A one-dimensional atom A₂B₂C with contact forces

The real line holds two bosons A of mass 2 and charge −1, two bosons B of mass 1 and charge 1 and a fixed centre C of charge 1. H = Σpᵢ²/2mᵢ + Σgᵢⱼδ(xᵢ − xⱼ) over ten pairs (ħ = 1), with the charges' products g(AA) = 1, g(AB) = −1, g(AC) = −1, g(BB) = 1 and g(BC) = 1. Is A₂B₂C stable, and where is the bottom E of its spectrum?

Decimal bounds are rounded outwards (lower ones down, upper ones up). Percentages come from the printed bounds.

A pair of reduced mass μ has the cusp exp(−κ|x|), with κ = −μg: κ(AA) = −1 × 1 = −1, κ(AB) = 1 × 2/3 = 2/3, κ(AC) = 1 × 2 = 2, κ(BB) = −1 × 1/2 = −1/2 and κ(BC) = −1 × 1 = −1. So AB is bound at −½ × 2/3 × 1 = −1/3 and AC is bound at −½ × 2 × 1 = −1.

Share each particle's kinetic energy equally among its attractive pairs (three for A, two for B), which then have reduced masses μ(AB) = 3/2 and μ(AC) = 6. Dropping the AA, BB and BC repulsion leaves E ≥ −Σμg²/2 = −9.

Barta: E is at least the least Hψ/ψ of any positive ψ. The product ψ of the ten cusps cancels every δ, and decays in each gap at the rate a = Σκ of the pairs spanning it. With vᵢ = −∂ᵢ ln ψ/mᵢ, the 16 orderings up to reflection have
ordering | a | v | Hψ/ψ = −Σ½mv²
AABBC | 7/3, 20/3, 23/6, 2 | −7/6, −13/6, 17/6, 11/6, 0 | −47/4
AABCB | 7/3, 20/3, 23/6, −1/6 | −7/6, −13/6, 17/6, 0, −1/6 | −121/12
AACBB | 7/3, 20/3, 2/3, −1/6 | −7/6, −13/6, 0, 5/6, −1/6 | −77/12
ABABC | 7/3, 5/6, 23/6, 2 | −7/6, 3/2, −3/2, 11/6, 0 | −77/12
ABACB | 7/3, 5/6, 23/6, −1/6 | −7/6, 3/2, −3/2, 0, −1/6 | −19/4
ABBAC | 7/3, 5/6, 1/3, 2 | −7/6, 3/2, 1/2, −5/6, 0 | −119/36
ABBCA | 7/3, 5/6, 1/3, 7/3 | −7/6, 3/2, 1/2, 0, 7/6 | −143/36
ABCAB | 7/3, 5/6, 5/6, −1/6 | −7/6, 3/2, 0, 1/2, −1/6 | −11/4
ABCBA | 7/3, 5/6, 5/6, 7/3 | −7/6, 3/2, 0, −3/2, 7/6 | −179/36
ACABB | 7/3, 1/3, 2/3, −1/6 | −7/6, 0, −1/6, 5/6, −1/6 | −7/4
ACBAB | 7/3, 1/3, 5/6, −1/6 | −7/6, 0, −1/2, 1/2, −1/6 | −7/4
BAABC | −1/6, 5/6, 23/6, 2 | 1/6, −1/2, −3/2, 11/6, 0 | −151/36
BAACB | −1/6, 5/6, 23/6, −1/6 | 1/6, −1/2, −3/2, 0, −1/6 | −91/36
BABAC | −1/6, 5/6, 1/3, 2 | 1/6, −1/2, 1/2, −5/6, 0 | −13/12
BACAB | −1/6, 5/6, 5/6, −1/6 | 1/6, −1/2, 0, 1/2, −1/6 | −19/36
BBAAC | −1/6, 2/3, 1/3, 2 | 1/6, −5/6, 1/6, −5/6, 0 | −13/12
The least value, in AABBC, proves E ≥ −47/4 = −11.7500. The rate between B and A₂BC is −1/6, so ψ is not normalizable and is no trial state.

The v need not be a gradient. Squaring ∂ᵢ + mᵢvᵢ proves E ≥ −max Σ½mv² whenever the separation speeds of two neighbours, before and after their exchange, add up to at least −2g: −2 for AA, 2 for AB, 2 for AC, −2 for BB and −2 for BC. The centre C keeps v = 0. The optimum rounds to this, with v reversed and negated in mirror images.
ordering | v | Σ½mv²
AABBC | −0.16, −0.93, 1.54, 0.65, 0 | 2.28755
AABCB | 0, −0.9, 1.8, 0, 0 | 2.43
AACBB | −0.49, −1.46, 0, 0.11, 0 | 2.37775
ABABC | −0.81, 0.16, −0.28, 1.78, 0 | 2.3315
ABACB | −1.07, −0.41, −1.11, 0, 0 | 2.46105
ABBAC | −1.12, 0.15, −0.81, −0.85, 0 | 2.3162
ABBCA | −0.66, 1.05, 0.2, 0, 1.17 | 2.37575
ABCAB | −0.63, 1.24, 0, 0.89, 0.98 | 2.438
ABCBA | −0.64, 1.27, 0, −1.27, 0.64 | 2.4321
ACABB | −1.1, 0, 0.55, 1.29, 0.35 | 2.4058
ACBAB | −1.21, 0, −0.73, 0.54, 0.86 | 2.39195
BAABC | −0.84, 0.22, −0.71, 1.72, 0 | 2.3845
BAACB | −1.49, −0.15, −1.15, 0, 0 | 2.45505
BABAC | −1.48, −0.72, −0.39, −0.8, 0 | 2.32965
BACAB | −0.98, −0.85, 0, 0.85, 0.98 | 2.4054
BBAAC | −0.67, −1.61, 0.07, −0.91, 0 | 2.3535
In ABCAB, for instance, AB has 1.87 + 0.13 = 2 with BACAB, BC has −1.24 − 0.73 = −1.97 with ACBAB, CA has 0.89 + 1.11 = 2 with ABACB and AB has 0.09 + 1.91 = 2 with ABCBA. Hence E ≥ −2.46105.

For an upper bound, let the rate in a gap depend freely on the two groups that it separates: a = 2.2 for A–AB₂C, 0.51 for B–A₂BC, 2.9 for C–A₂B₂, 5.5 for A₂–B₂C, 1.6 for AB–ABC, 1.4 for AC–AB₂, 1.4 for B₂–A₂C and 4 for BC–A₂B.
ordering | probability, rounded to sum to 1 | v | Σ½mv² | contacts Σga
AABBC | 0.0019 | −1.1, −1.65, 1.5, 1.1, 0 | 5.663 | 2.2 − 5.5 + 4 + 2.9 = 3.6
AABCB | 0.0106 | −1.1, −1.65, 1.5, 0, 0.51 | 5.188 | 2.2 − 5.5 + 4 + 0.51 = 1.21
AACBB | 0.0302 | −1.1, −1.65, 0, 0.89, 0.51 | 4.459 | 2.2 − 5.5 + 1.4 + 0.51 = −1.39
ABABC | 0.0064 | −1.1, 0.6, −1.2, 1.1, 0 | 3.435 | −2.2 − 1.6 − 4 + 2.9 = −4.9
ABACB | 0.0363 | −1.1, 0.6, −1.2, 0, 0.51 | 2.960 | −2.2 − 1.6 − 4 + 0.51 = −7.29
ABBAC | 0.0182 | −1.1, 0.6, 0.2, −0.75, 0 | 1.973 | −2.2 + 1.6 − 1.4 − 2.9 = −4.9
ABBCA | 0.0240 | −1.1, 0.6, 0.2, 0, 1.1 | 2.620 | −2.2 + 1.6 + 1.4 − 2.2 = −1.4
ABCAB | 0.0908 | −1.1, 0.6, 0, 0.545, 0.51 | 1.817 | −2.2 + 1.6 − 1.6 − 0.51 = −2.71
ABCBA | 0.0105 | −1.1, 0.6, 0, −0.6, 1.1 | 2.780 | −2.2 + 1.6 + 1.6 − 2.2 = −1.2
ACABB | 0.1186 | −1.1, 0, 0, 0.89, 0.51 | 1.736 | −2.2 − 1.4 − 1.4 + 0.51 = −4.49
ACBAB | 0.1038 | −1.1, 0, −0.2, 0.545, 0.51 | 1.657 | −2.2 + 1.4 − 1.6 − 0.51 = −2.91
BAABC | 0.0275 | −0.51, −0.545, −1.2, 1.1, 0 | 2.472 | −0.51 + 1.6 − 4 + 2.9 = −0.01
BAACB | 0.1567 | −0.51, −0.545, −1.2, 0, 0.51 | 1.997 | −0.51 + 1.6 − 4 + 0.51 = −2.4
BABAC | 0.0787 | −0.51, −0.545, 0.2, −0.75, 0 | 1.010 | −0.51 − 1.6 − 1.4 − 2.9 = −6.41
BACAB | 0.1958 | −0.51, −0.545, 0, 0.545, 0.51 | 0.8542 | −0.51 − 1.6 − 1.6 − 0.51 = −4.22
BBAAC | 0.0900 | −0.51, −0.89, 0, −0.75, 0 | 1.089 | 0.51 − 1.4 + 1.4 − 2.9 = −2.39
The unrounded entries give E ≤ −1.7308, and sums of 3, 8 and 24 such functions, with identical particles told apart and then symmetrized, give −1.7602, −1.8124 and −1.8576 (2.4 s).

Against E ≤ −1.8576, relative gaps are 384% for shared kinetic energy, 533% for Barta and 31% for the unrounded v, whose bound is −2.4376 (20 ms). Dropping the AA repulsion lowers that to −3.079. Dropping the BB repulsion lowers that to −2.635. Dropping the BC repulsion lowers that to −3.053.

The same bound on the fragments gives thresholds of at least −1.9975 for B + A₂BC, at least −1.5749 for AB + ABC, at least −1.5359 for AC + AB₂, at least −1.4308 for A + AB₂C, at least −1.3889 for B₂ + A₂C, at least −1.0987 for C + A₂B₂, at least −0.6724 for BC + A₂B and 0 for A₂ + B₂C. The upper bound is not below the value for B + A₂BC, so stability is left open.